# A lower bound for every wave function made of electron pairs in fixed orbitals: 6 electrons in 5 orbitals of ketene with its C1–C2–O angle at 85°

Ketene (C₂H₂O, SMILES C=C=O, with its heavy atoms numbered from the left), with its C1–C2–O angle set to 85°. Bond lengths in Å: C1–C2 1.29; C1–H5 1.07. We keep 6 electrons in 5 localized RHF/6-31G orbitals, and freeze the other 16. Filled in the mean field: 1 = σ(C1–H5), 2 = p(O), 3 = π(C1–C2). Empty: 4 = π*(C1–C2), 5 = σ*(C1–H5). Only h_pp and the Coulomb and exchange integrals are kept, as no others matter below.

H = Σ h_pq E_pq + ½ Σ (pq|rs) (E_pq E_rs − δ_qr E_ps), where E_pq = a†_p↑ a_q↑ + a†_p↓ a_q↓. It is defined by these rounded integrals, in units of 10 millihartree, with h_pq = h_qp and (pq|rs) = (qp|rs) = (rs|pq). Any others are zero.
h11 = −265, h22 = −257, h33 = −233, h44 = −198, h55 = −170
(11|11) = 67, (11|22) = 24, (11|33) = 41, (11|44) = 36, (11|55) = 63, (22|22) = 79, (22|33) = 32, (22|44) = 38, (22|55) = 24, (33|33) = 48, (33|44) = 46, (33|55) = 41, (44|44) = 51, (44|55) = 36, (55|55) = 65
(13|13) = 3, (14|14) = 2, (15|15) = 15, (23|23) = 1, (24|24) = 4, (34|34) = 13, (35|35) = 2, (45|45) = 1

Proved bounds are rounded outwards, the gaps between them come from the printed numbers, and a number after “at most” is rounded up. Means, estimates and other approximate numbers below are rounded one at a time, so a list of them can miss its exact total in the last digit, and one that shows as zero may just be small.

Let E be the lowest energy of 6 electrons among states in which each of these orbitals is either empty or doubly occupied (seniority zero). They include perfect pairing, the antisymmetrized geminal power and pair coupled cluster in these orbitals, so a lower bound on E limits the expectation value of H in any of those wave functions.

## Pairs as hard-core bosons

Let b_p = a_p↓ a_p↑ and N_p = b_p†b_p, which is 0 or 1. The b of different orbitals commute, and b_p b_p† = 1 − N_p. On these states
H = Σ_p (2 h_pp + (pp|pp)) N_p + Σ_{p<q} (4 (pp|qq) − 2 K_pq) N_p N_q + Σ_{p<q} K_pq (b_p†b_q + b_q†b_p),
with K_pq = (pq|pq). Count departures from the mean-field state Φ by x_i = 1 − N_i for its filled orbitals and x_a = N_a for its empty ones. Then the first two sums are
D = −936 + 209 x1 + 213 x2 + 134 x3 + 97 x4 + 203 x5 + 96 x1x2 + 158 x1x3 − 140 x1x4 − 222 x1x5 + 126 x2x3 − 144 x2x4 − 96 x2x5 − 158 x3x4 − 160 x3x5 + 142 x4x5

## A trial state

Moving a pair from i to a raises D by some Δ. If that were the only excitation, it would have the amplitude −t, with t = K/(Δ/2 + √(Δ²/4 + K²)), and would lower the energy by K t. These are the main ones.

| i → a | K | Δ | t | K t |
| --- | --- | --- | --- | --- |
| 1 → 4 | 2 | 166 | 0.012 | 0.02 |
| 1 → 5 | 15 | 190 | 0.0785 | 1.18 |
| 2 → 4 | 4 | 166 | 0.024 | 0.10 |
| 3 → 4 | 13 | 73 | 0.173 | 2.25 |
| 3 → 5 | 2 | 177 | 0.011 | 0.02 |

Tuning the amplitudes numerically for the lowest energy gives
ψ = exp(−0.01 b4†b1 − 0.08 b5†b1 − 0.02 b4†b2 − 0.17 b4†b3 − 0.01 b5†b3) Φ.
Summing exactly over its 9 configurations gives ⟨x⟩ ≈ (0.006, 0.000, 0.028, 0.029, 0.006). D has the mean −932.644 and the hops −6.886, both rounded up, so E ≤ −939.53.

## A nearly linear bound on D

The squares will need a positive multiple of each x, so first get rid of most of D's products. They are large, but they are nearly those of the square of the total charge. With y_i = −x_i and y_a = x_a, the sum Σ y is zero, so we may subtract (Σ λ_p y_p)(Σ y). That takes λ_p + λ_q from the coefficient of each y_p y_q, and λ_p from that of x_p, as x² = x. If every y_p y_q had the same coefficient, taking each λ to be half of it would remove them all. In general we tune the λ numerically for the best final bound, together with the bounds on the products that remain. That tuning allows the square of any combination of the b, or of the b†, and not only the simpler squares in the next section. Tuning the λ, with general squares and nothing rounded, reaches a lower bound of about −939.54 (computed, not proved). With
λ = (70, 26, 88, 70, 72),
D = −936 + 139 x1 + 187 x2 + 46 x3 + 27 x4 + 131 x5 − 80 x1x5 + 12 x2x3 − 48 x2x4 + 2 x2x5
Drop the positive products. Bound each negative one by its own x, using x_p (1 − x_q) ≥ 0:
−80 x1x5 ≥ −43 x1 − 37 x5, −48 x2x4 ≥ −48 x2
That leaves
D ≥ −936 + 96 x1 + 139 x2 + 46 x3 + 27 x4 + 94 x5

## Squares that vanish to first order

To first order in its amplitudes, a state like ψ is annihilated by B_i = b_i† + Σ_a t_ia b_a† and by B_a = b_a + Σ_i t_ia b_i. Subtract Σ z_p B_p†B_p from H. That removes the hop between i and a exactly if t_ia = K_ia/(z_i + z_a). The squares of the B also contain z_p x_p + r_p (1 − x_p), where r_p = Σ_q z_q t_pq², which we round up, and the r are what lowers the bound. A hop c between two filled or two empty orbitals becomes a square when |c| (x_p + x_q) is added, so that is taken from the x too. The z should be as large as all this allows. Subtracting μ Σ y trades the filled orbitals' coefficients against the empty ones'. The numerically tuned value μ = −8 leaves room for
z = (85.8, 130.1, 35.5, 35.4, 101.7)
B1 = b1† + (2/121.2) b4† + (15/187.5) b5†
B2 = b2† + (4/165.5) b4†
B3 = b3† + (13/70.9) b4† + (2/137.2) b5†
B4 = b4 + (2/121.2) b1 + (4/165.5) b2 + (13/70.9) b3
B5 = b5 + (15/187.5) b1 + (2/137.2) b3

The squares' cross terms also change the hops between two filled or two empty orbitals, to c = K_pq − Σ_s z_s t_ps t_qs. The table below adds up their unrounded sizes for each orbital, and rounds up. The c are about
−0.01 for 1–2, 2.77 for 1–3, 0.84 for 2–3, 0.79 for 4–5

| orbital | coefficient of x, with μ | z | r | sizes of its leftover hops | what is left |
| --- | --- | --- | --- | --- | --- |
| 1 | 88 | 85.8 | 0.661 | 2.79 | 0.071 |
| 2 | 131 | 130.1 | 0.021 | 0.86 | 0.061 |
| 3 | 38 | 35.5 | 1.212 | 3.62 | 0.092 |
| 4 | 35 | 35.4 | 1.293 | 0.8 | 0.093 |
| 5 | 102 | 101.7 | 0.557 | 0.8 | 0.057 |

No leftover is negative. Hence E ≥ −936 − 0.661 − 0.021 − 1.212 − 1.293 − 0.557 = −939.744.

The lower bound is at most 0.22 below the upper bound. Evaluating each nonnegative part in ψ shows where that slack lies.

| part | slack |
| --- | --- |
| the squares for the filled orbitals | 0.01 |
| the squares for the empty orbitals | 0.01 |
| the squares for the leftover hops | 0.17 |
| the products that were dropped or bounded | 0.01 |
| the leftover terms in x, and rounding | 0.01 |
| rounding of the total and of the rows above | 0.01 |

## Putting the other hops to work

A hop K between two filled or two empty orbitals was paid for by the plain square of b_p + b_q or its adjoint, which doesn't vanish on ψ. Use the square of B_p + B_q instead. It pays for part of the main hops as well, and should win back up to about K Σ_s (t_ps + t_qs)².

| hop | K | estimated gain |
| --- | --- | --- |
| 1–3 | 3 | 0.15 |
| 2–3 | 1 | 0.04 |
| 4–5 | 1 | 0.05 |

Do this for 1–3, 2–3 and 4–5. So subtract Σ Z_pq B_p†B_q, where the matrix Z has z on its diagonal and these K off it, and is positive definite. The amplitudes must now solve Σ_j Z_ij t_ja + Σ_b t_ib Z_ba = K_ia, and r_p = Σ t_pq Z_qs t_sp. With μ = −9, take
z = (87.4, 129.8, 37.7, 37, 103.3)
B1 = b1† + 0.0113 b4† + 0.0784 b5†
B2 = b2† + 0.0229 b4† − 0.0001 b5†
B3 = b3† + 0.1731 b4† + 0.0113 b5†
B4 = b4 + 0.0113 b1 + 0.0229 b2 + 0.1731 b3
B5 = b5 + 0.0784 b1 − 0.0001 b2 + 0.0113 b3

The squares' cross terms also change the hops between two filled or two empty orbitals, to c = K_pq − Z_pq − Σ t_ps Z_su t_uq. The table below adds up their unrounded sizes for each orbital, and rounds up. The c are about
−0.01 for 1–2, −0.18 for 1–3, −0.15 for 2–3, −0.19 for 4–5

| orbital | coefficient of x, with μ | z | r | sizes of its leftover hops | what is left |
| --- | --- | --- | --- | --- | --- |
| 1 | 87 | 87.4 | 0.642 | 0.19 | 0.052 |
| 2 | 130 | 129.8 | 0.02 | 0.16 | 0.06 |
| 3 | 37 | 37.7 | 1.126 | 0.33 | 0.096 |
| 4 | 36 | 37 | 1.229 | 0.2 | 0.029 |
| 5 | 103 | 103.3 | 0.548 | 0.2 | 0.048 |

No leftover is negative. Rounding the amplitudes leaves hops between filled and empty orbitals whose sizes add up to at most 0.029. Hence E ≥ −936 − 0.642 − 0.02 − 1.126 − 1.229 − 0.548 − 0.029 = −939.594.

The lower bound is at most 0.07 below the upper bound. Evaluating each nonnegative part in ψ shows where that slack lies.

| part | slack |
| --- | --- |
| the squares for the filled orbitals | 0.00 |
| the squares for the empty orbitals | 0.00 |
| the squares for the leftover hops | 0.01 |
| the products that were dropped or bounded | 0.01 |
| the leftover terms in x, and rounding | 0.03 |
| rounding of the total and of the rows above | 0.02 |

## Testing a natural-orbital functional

Piris's functional PNOF7 prescribes the means of x_p x_q and b_p†b_q directly, without a wave function. Pair the orbitals as 1–5 and 3–4, and let φ_p = √(⟨x_p⟩(1 − ⟨x_p⟩)). The two orbitals of a pair are excited together, with ⟨b_i†b_a⟩ = −φ_i. Orbitals of different pairs are excited independently, and yet have ⟨b_p†b_q⟩ = −φ_p φ_q. With ⟨x⟩ = 0.007 and 0.032 for the pairs, which is near its minimum, and 0 for any other orbital, its energy is about −939.65. That is below the bound, so no paired state has these means, and some part of the proof must be negative for them.

| part | value for PNOF7 |
| --- | --- |
| the squares for the filled orbitals | −0.07 |
| the squares for the empty orbitals | −0.05 |
| the squares for the leftover hops | 0.03 |
| the products that were dropped or bounded | 0.00 |
| the leftover terms in x, and rounding | 0.04 |
| rounding of the total and of the rows above | −0.01 |

## Result

So, rounding outwards, −939.60 ≤ E ≤ −939.53 is proved for this Hamiltonian. The window is 0.07 wide (about 0.70 millihartree), against the 3.53 by which the upper bound lies below the mean-field determinant. Diagonalizing in floating point gives E ≈ −939.53, which isn't part of the proof.

# The same method for 6 electrons in 5 orbitals of ketene with its C1–C2–O angle at 105°

Ketene (C₂H₂O, SMILES C=C=O, with its heavy atoms numbered from the left), with its C1–C2–O angle set to 105°. Bond lengths in Å: C1–C2 1.29; C1–H5 1.07. We keep 6 electrons in 5 localized RHF/6-31G orbitals, and freeze the other 16. Filled in the mean field: 1 = σ(C1–H5), 2 = p(O), 3 = π(C1–C2). Empty: 4 = π*(C1–C2), 5 = σ*(C1–H5). Only h_pp and the Coulomb and exchange integrals are kept, as no others matter below.

H = Σ h_pq E_pq + ½ Σ (pq|rs) (E_pq E_rs − δ_qr E_ps), where E_pq = a†_p↑ a_q↑ + a†_p↓ a_q↓. It is defined by these rounded integrals, in units of 10 millihartree, with h_pq = h_qp and (pq|rs) = (qp|rs) = (rs|pq). Any others are zero.
h11 = −257, h22 = −238, h33 = −228, h44 = −196, h55 = −167
(11|11) = 69, (11|22) = 21, (11|33) = 40, (11|44) = 37, (11|55) = 64, (22|22) = 75, (22|33) = 31, (22|44) = 38, (22|55) = 22, (33|33) = 47, (33|44) = 46, (33|55) = 40, (44|44) = 50, (44|55) = 37, (55|55) = 65
(13|13) = 2, (14|14) = 2, (15|15) = 16, (23|23) = 1, (24|24) = 6, (34|34) = 13, (35|35) = 2, (45|45) = 1

Let E be the lowest energy of 6 electrons among states in which each of these orbitals is either empty or doubly occupied (seniority zero).

## Pairs as hard-core bosons

On these states
H = Σ_p (2 h_pp + (pp|pp)) N_p + Σ_{p<q} (4 (pp|qq) − 2 K_pq) N_p N_q + Σ_{p<q} K_pq (b_p†b_q + b_q†b_p),
with K_pq = (pq|pq). Count departures from the mean-field state Φ by x_i = 1 − N_i for its filled orbitals and x_a = N_a for its empty ones. Then the first two sums are
D = −893 + 205 x1 + 195 x2 + 131 x3 + 100 x4 + 199 x5 + 84 x1x2 + 156 x1x3 − 144 x1x4 − 224 x1x5 + 122 x2x3 − 140 x2x4 − 88 x2x5 − 158 x3x4 − 156 x3x5 + 146 x4x5

## A trial state

| i → a | K | Δ | t | K t |
| --- | --- | --- | --- | --- |
| 1 → 4 | 2 | 161 | 0.012 | 0.02 |
| 1 → 5 | 16 | 180 | 0.088 | 1.41 |
| 2 → 4 | 6 | 155 | 0.039 | 0.23 |
| 3 → 4 | 13 | 73 | 0.173 | 2.25 |
| 3 → 5 | 2 | 174 | 0.011 | 0.02 |

Tuning the amplitudes numerically for the lowest energy gives
ψ = exp(−0.01 b4†b1 − 0.09 b5†b1 − 0.04 b4†b2 − 0.17 b4†b3 − 0.01 b5†b3) Φ.
Summing exactly over its 9 configurations gives ⟨x⟩ ≈ (0.008, 0.002, 0.028, 0.030, 0.008). D has the mean −889.23 and the hops −7.66, both rounded up, so E ≤ −896.89.

## A nearly linear bound on D

With y_i = −x_i and y_a = x_a, the sum Σ y is zero, so we may subtract (Σ λ_p y_p)(Σ y). Tuning the λ, with general squares and nothing rounded, reaches a lower bound of about −896.92 (computed, not proved). With
λ = (71, 15, 85, 73, 73),
D = −893 + 134 x1 + 180 x2 + 46 x3 + 27 x4 + 126 x5 − 2 x1x2 − 80 x1x5 + 22 x2x3 − 52 x2x4 + 2 x3x5
Keep each positive product k_ia x_i x_a whose filled and empty orbitals are joined by a hop, and drop the other positive products. Bound each negative one by its own x, using x_p (1 − x_q) ≥ 0:
−2 x1x2 ≥ −2 x2, −80 x1x5 ≥ −37 x1 − 43 x5, −52 x2x4 ≥ −52 x2
That leaves
D ≥ −893 + 97 x1 + 126 x2 + 46 x3 + 27 x4 + 83 x5 + 2 x3x5

## Squares that vanish to first order

Subtract Σ z_p B_p†B_p from H. Subtract the square of b_i†b_a + t_ia too, with the weight k_ia, which uses up a kept product and costs k_ia t_ia². That removes the hop between i and a exactly if t_ia = K_ia/(z_i + z_a + k_ia). The numerically tuned value μ = −9 leaves room for
z = (86.9, 116.2, 35.6, 36.5, 91.9)
B1 = b1† + (2/123.4) b4† + (16/178.8) b5†
B2 = b2† + (6/152.7) b4†
B3 = b3† + (13/72.1) b4† + (2/129.5) b5†
B4 = b4 + (2/123.4) b1 + (6/152.7) b2 + (13/72.1) b3
B5 = b5 + (16/178.8) b1 + (2/129.5) b3

The squares' cross terms also change the hops between two filled or two empty orbitals, to c = K_pq − Σ_s z_s t_ps t_qs. The table below adds up their unrounded sizes for each orbital, and rounds up. The c are about
−0.02 for 1–2, 1.77 for 1–3, 0.74 for 2–3, 0.77 for 4–5

| orbital | coefficient of x, with μ | z | r | sizes of its leftover hops | what is left |
| --- | --- | --- | --- | --- | --- |
| 1 | 88 | 86.9 | 0.746 | 1.79 | 0.056 |
| 2 | 117 | 116.2 | 0.057 | 0.77 | 0.087 |
| 3 | 37 | 35.6 | 1.209 | 2.51 | 0.099 |
| 4 | 36 | 36.5 | 1.36 | 0.78 | 0.08 |
| 5 | 92 | 91.9 | 0.705 | 0.78 | 0.025 |

No leftover is negative. The terms k t² add up to at most 0.001. Hence E ≥ −893 − 0.746 − 0.057 − 1.209 − 1.36 − 0.705 − 0.001 = −897.078.

The lower bound is at most 0.19 below the upper bound.

| part | slack |
| --- | --- |
| the squares for the filled orbitals | 0.01 |
| the squares for the empty orbitals | 0.02 |
| the squares for the leftover hops | 0.14 |
| the squares of the b_i†b_a + t | 0.00 |
| the products that were dropped or bounded | 0.01 |
| the leftover terms in x, and rounding | 0.01 |

## Putting the other hops to work

A hop K between two filled or two empty orbitals was paid for by the plain square of b_p + b_q or its adjoint, which doesn't vanish on ψ. Use the square of B_p + B_q instead.

| hop | K | estimated gain |
| --- | --- | --- |
| 1–3 | 2 | 0.10 |
| 2–3 | 1 | 0.05 |
| 4–5 | 1 | 0.05 |

Do this for 1–3, 2–3 and 4–5. So subtract Σ Z_pq B_p†B_q, where the matrix Z has z on its diagonal and these K off it, and is positive definite. The amplitudes must now solve Σ_j Z_ij t_ja + Σ_b t_ib Z_ba + k_ia t_ia = K_ia, and r_p = Σ t_pq Z_qs t_sp. With μ = −9, take
z = (88.4, 116.7, 37.6, 37, 92.4)
B1 = b1† + 0.0125 b4† + 0.0883 b5†
B2 = b2† + 0.0379 b4† − 0.0002 b5†
B3 = b3† + 0.1733 b4† + 0.0125 b5†
B4 = b4 + 0.0125 b1 + 0.0379 b2 + 0.1733 b3
B5 = b5 + 0.0883 b1 − 0.0002 b2 + 0.0125 b3

The squares' cross terms also change the hops between two filled or two empty orbitals, to c = K_pq − Z_pq − Σ t_ps Z_su t_uq. The table below adds up their unrounded sizes for each orbital, and rounds up. The c are about
−0.02 for 1–2, −0.20 for 1–3, −0.24 for 2–3, −0.21 for 4–5

| orbital | coefficient of x, with μ | z | r | sizes of its leftover hops | what is left |
| --- | --- | --- | --- | --- | --- |
| 1 | 88 | 88.4 | 0.729 | 0.22 | 0.109 |
| 2 | 117 | 116.7 | 0.054 | 0.27 | 0.084 |
| 3 | 37 | 37.6 | 1.13 | 0.45 | 0.08 |
| 4 | 36 | 37 | 1.333 | 0.21 | 0.123 |
| 5 | 92 | 92.4 | 0.7 | 0.21 | 0.09 |

No leftover is negative. Rounding the amplitudes leaves hops between filled and empty orbitals whose sizes add up to at most 0.019. The terms k t² add up to at most 0.001. Hence E ≥ −893 − 0.729 − 0.054 − 1.13 − 1.333 − 0.7 − 0.019 − 0.001 = −896.966.

The lower bound is at most 0.08 below the upper bound.

| part | slack |
| --- | --- |
| the squares for the filled orbitals | 0.00 |
| the squares for the empty orbitals | 0.01 |
| the squares for the leftover hops | 0.02 |
| the squares of the b_i†b_a + t | 0.00 |
| the products that were dropped or bounded | 0.01 |
| the leftover terms in x, and rounding | 0.03 |
| rounding of the total and of the rows above | 0.01 |

## Testing a natural-orbital functional

Piris's functional PNOF7 prescribes the means of x_p x_q and b_p†b_q directly, without a wave function. Pair the orbitals as 1–5 and 3–4, and let φ_p = √(⟨x_p⟩(1 − ⟨x_p⟩)). With ⟨x⟩ = 0.009 and 0.032 for the pairs, which is near its minimum, and 0 for any other orbital, its energy is about −896.87. That is above the proved bound, so this test doesn't rule these means out.

## Result

So, rounding outwards, −896.97 ≤ E ≤ −896.89 is proved for this Hamiltonian. The window is 0.08 wide (about 0.80 millihartree), against the 3.89 by which the upper bound lies below the mean-field determinant. Diagonalizing in floating point gives E ≈ −896.90, which isn't part of the proof.

# The same method for 6 electrons in 5 orbitals of ketene with its C1–C2–O angle at 180°

Ketene (C₂H₂O, SMILES C=C=O, with its heavy atoms numbered from the left), with its C1–C2–O angle set to 180°. Bond lengths in Å: C1–C2 1.29; C2–O 1.16; C1–H5 1.07. We keep 6 electrons in 5 localized RHF/6-31G orbitals, and freeze the other 16. Filled in the mean field: 1 = σ(C1–H5), 2 = p(O), 3 = π(C1–C2). Empty: 4 = π*(C1–C2–O), 5 = σ*(C1–H5). Only h_pp and the Coulomb and exchange integrals are kept, as no others matter below.

H = Σ h_pq E_pq + ½ Σ (pq|rs) (E_pq E_rs − δ_qr E_ps), where E_pq = a†_p↑ a_q↑ + a†_p↓ a_q↓. It is defined by these rounded integrals, in units of 10 millihartree, with h_pq = h_qp and (pq|rs) = (qp|rs) = (rs|pq). Any others are zero.
h11 = −258, h22 = −223, h33 = −225, h44 = −193, h55 = −165
(11|11) = 68, (11|22) = 20, (11|33) = 41, (11|44) = 36, (11|55) = 64, (22|22) = 70, (22|33) = 28, (22|44) = 40, (22|55) = 20, (33|33) = 47, (33|44) = 45, (33|55) = 40, (44|44) = 50, (44|55) = 35, (55|55) = 65
(13|13) = 2, (14|14) = 2, (15|15) = 15, (23|23) = 1, (24|24) = 8, (34|34) = 12, (35|35) = 2, (45|45) = 1

Let E be the lowest energy of 6 electrons among states in which each of these orbitals is either empty or doubly occupied (seniority zero).

## Pairs as hard-core bosons

On these states
H = Σ_p (2 h_pp + (pp|pp)) N_p + Σ_{p<q} (4 (pp|qq) − 2 K_pq) N_p N_q + Σ_{p<q} K_pq (b_p†b_q + b_q†b_p),
with K_pq = (pq|pq). Count departures from the mean-field state Φ by x_i = 1 − N_i for its filled orbitals and x_a = N_a for its empty ones. Then the first two sums are
D = −877 + 208 x1 + 186 x2 + 133 x3 + 104 x4 + 197 x5 + 80 x1x2 + 160 x1x3 − 140 x1x4 − 226 x1x5 + 110 x2x3 − 144 x2x4 − 80 x2x5 − 156 x3x4 − 156 x3x5 + 138 x4x5

## A trial state

| i → a | K | Δ | t | K t |
| --- | --- | --- | --- | --- |
| 1 → 4 | 2 | 172 | 0.012 | 0.02 |
| 1 → 5 | 15 | 179 | 0.083 | 1.25 |
| 2 → 4 | 8 | 146 | 0.055 | 0.44 |
| 3 → 4 | 12 | 81 | 0.145 | 1.74 |
| 3 → 5 | 2 | 174 | 0.011 | 0.02 |

Tuning the amplitudes numerically for the lowest energy gives
ψ = exp(−0.01 b4†b1 − 0.08 b5†b1 − 0.05 b4†b2 − 0.14 b4†b3 − 0.01 b5†b3) Φ.
Summing exactly over its 9 configurations gives ⟨x⟩ ≈ (0.006, 0.002, 0.019, 0.022, 0.006). D has the mean −873.917 and the hops −6.506, both rounded up, so E ≤ −880.42.

## A nearly linear bound on D

With y_i = −x_i and y_a = x_a, the sum Σ y is zero, so we may subtract (Σ λ_p y_p)(Σ y). Tuning the λ, with general squares and nothing rounded, reaches a lower bound of about −880.45 (computed, not proved). With
λ = (72, 10, 88, 68, 70),
D = −877 + 136 x1 + 176 x2 + 45 x3 + 36 x4 + 127 x5 − 2 x1x2 − 84 x1x5 + 12 x2x3 − 66 x2x4 + 2 x3x5
Keep each positive product k_ia x_i x_a whose filled and empty orbitals are joined by a hop, and drop the other positive products. Bound each negative one by its own x, using x_p (1 − x_q) ≥ 0:
−2 x1x2 ≥ −2 x2, −84 x1x5 ≥ −44 x1 − 40 x5, −66 x2x4 ≥ −66 x2
That leaves
D ≥ −877 + 92 x1 + 108 x2 + 45 x3 + 36 x4 + 87 x5 + 2 x3x5

## Squares that vanish to first order

Subtract Σ z_p B_p†B_p from H. Subtract the square of b_i†b_a + t_ia too, with the weight k_ia, which uses up a kept product and costs k_ia t_ia². That removes the hop between i and a exactly if t_ia = K_ia/(z_i + z_a + k_ia). The numerically tuned value μ = −4 leaves room for
z = (86.8, 103.4, 39.4, 40.4, 90.8)
B1 = b1† + (2/127.2) b4† + (15/177.6) b5†
B2 = b2† + (8/143.8) b4†
B3 = b3† + (12/79.8) b4† + (2/132.2) b5†
B4 = b4 + (2/127.2) b1 + (8/143.8) b2 + (12/79.8) b3
B5 = b5 + (15/177.6) b1 + (2/132.2) b3

The squares' cross terms also change the hops between two filled or two empty orbitals, to c = K_pq − Σ_s z_s t_ps t_qs. The table below adds up their unrounded sizes for each orbital, and rounds up. The c are about
−0.04 for 1–2, 1.79 for 1–3, 0.66 for 2–3, 0.80 for 4–5

| orbital | coefficient of x, with μ | z | r | sizes of its leftover hops | what is left |
| --- | --- | --- | --- | --- | --- |
| 1 | 88 | 86.8 | 0.658 | 1.83 | 0.028 |
| 2 | 104 | 103.4 | 0.126 | 0.7 | 0.026 |
| 3 | 41 | 39.4 | 0.935 | 2.46 | 0.075 |
| 4 | 40 | 40.4 | 1.233 | 0.8 | 0.033 |
| 5 | 91 | 90.8 | 0.629 | 0.8 | 0.029 |

No leftover is negative. The terms k t² add up to at most 0.001. Hence E ≥ −877 − 0.658 − 0.126 − 0.935 − 1.233 − 0.629 − 0.001 = −880.582.

The lower bound is at most 0.17 below the upper bound.

| part | slack |
| --- | --- |
| the squares for the filled orbitals | 0.01 |
| the squares for the empty orbitals | 0.02 |
| the squares for the leftover hops | 0.10 |
| the squares of the b_i†b_a + t | 0.00 |
| the products that were dropped or bounded | 0.01 |
| the leftover terms in x, and rounding | 0.01 |
| rounding of the total and of the rows above | 0.02 |

## Putting the other hops to work

A hop K between two filled or two empty orbitals was paid for by the plain square of b_p + b_q or its adjoint, which doesn't vanish on ψ. Use the square of B_p + B_q instead.

| hop | K | estimated gain |
| --- | --- | --- |
| 1–3 | 2 | 0.08 |
| 2–3 | 1 | 0.04 |
| 4–5 | 1 | 0.04 |

Do this for 1–3, 2–3 and 4–5. So subtract Σ Z_pq B_p†B_q, where the matrix Z has z on its diagonal and these K off it, and is positive definite. The amplitudes must now solve Σ_j Z_ij t_ja + Σ_b t_ib Z_ba + k_ia t_ia = K_ia, and r_p = Σ t_pq Z_qs t_sp. With μ = −4, take
z = (88.4, 103.7, 41.3, 40.9, 91.4)
B1 = b1† + 0.0126 b4† + 0.0832 b5†
B2 = b2† + 0.0543 b4† − 0.0003 b5†
B3 = b3† + 0.1449 b4† + 0.0125 b5†
B4 = b4 + 0.0126 b1 + 0.0543 b2 + 0.1449 b3
B5 = b5 + 0.0832 b1 − 0.0003 b2 + 0.0125 b3

The squares' cross terms also change the hops between two filled or two empty orbitals, to c = K_pq − Z_pq − Σ t_ps Z_su t_uq. The table below adds up their unrounded sizes for each orbital, and rounds up. The c are about
−0.03 for 1–2, −0.18 for 1–3, −0.32 for 2–3, −0.19 for 4–5

| orbital | coefficient of x, with μ | z | r | sizes of its leftover hops | what is left |
| --- | --- | --- | --- | --- | --- |
| 1 | 88 | 88.4 | 0.642 | 0.22 | 0.022 |
| 2 | 104 | 103.7 | 0.121 | 0.36 | 0.061 |
| 3 | 41 | 41.3 | 0.877 | 0.51 | 0.067 |
| 4 | 40 | 40.9 | 1.21 | 0.2 | 0.11 |
| 5 | 91 | 91.4 | 0.623 | 0.2 | 0.023 |

No leftover is negative. Rounding the amplitudes leaves hops between filled and empty orbitals whose sizes add up to at most 0.026. The terms k t² add up to at most 0.001. Hence E ≥ −877 − 0.642 − 0.121 − 0.877 − 1.21 − 0.623 − 0.026 − 0.001 = −880.5.

The lower bound is at most 0.08 below the upper bound.

| part | slack |
| --- | --- |
| the squares for the filled orbitals | 0.01 |
| the squares for the empty orbitals | 0.01 |
| the squares for the leftover hops | 0.01 |
| the squares of the b_i†b_a + t | 0.00 |
| the products that were dropped or bounded | 0.01 |
| the leftover terms in x, and rounding | 0.03 |
| rounding of the total and of the rows above | 0.01 |

## Testing a natural-orbital functional

Piris's functional PNOF7 prescribes the means of x_p x_q and b_p†b_q directly, without a wave function. Pair the orbitals as 1–5 and 3–4, and let φ_p = √(⟨x_p⟩(1 − ⟨x_p⟩)). With ⟨x⟩ = 0.008 and 0.023 for the pairs, which is near its minimum, and 0 for any other orbital, its energy is about −880.16. That is above the proved bound, so this test doesn't rule these means out.

## Result

So −880.50 ≤ E ≤ −880.42 is proved for this Hamiltonian. The window is 0.08 wide (about 0.80 millihartree), against the 3.42 by which the upper bound lies below the mean-field determinant. Diagonalizing in floating point gives E ≈ −880.43, which isn't part of the proof.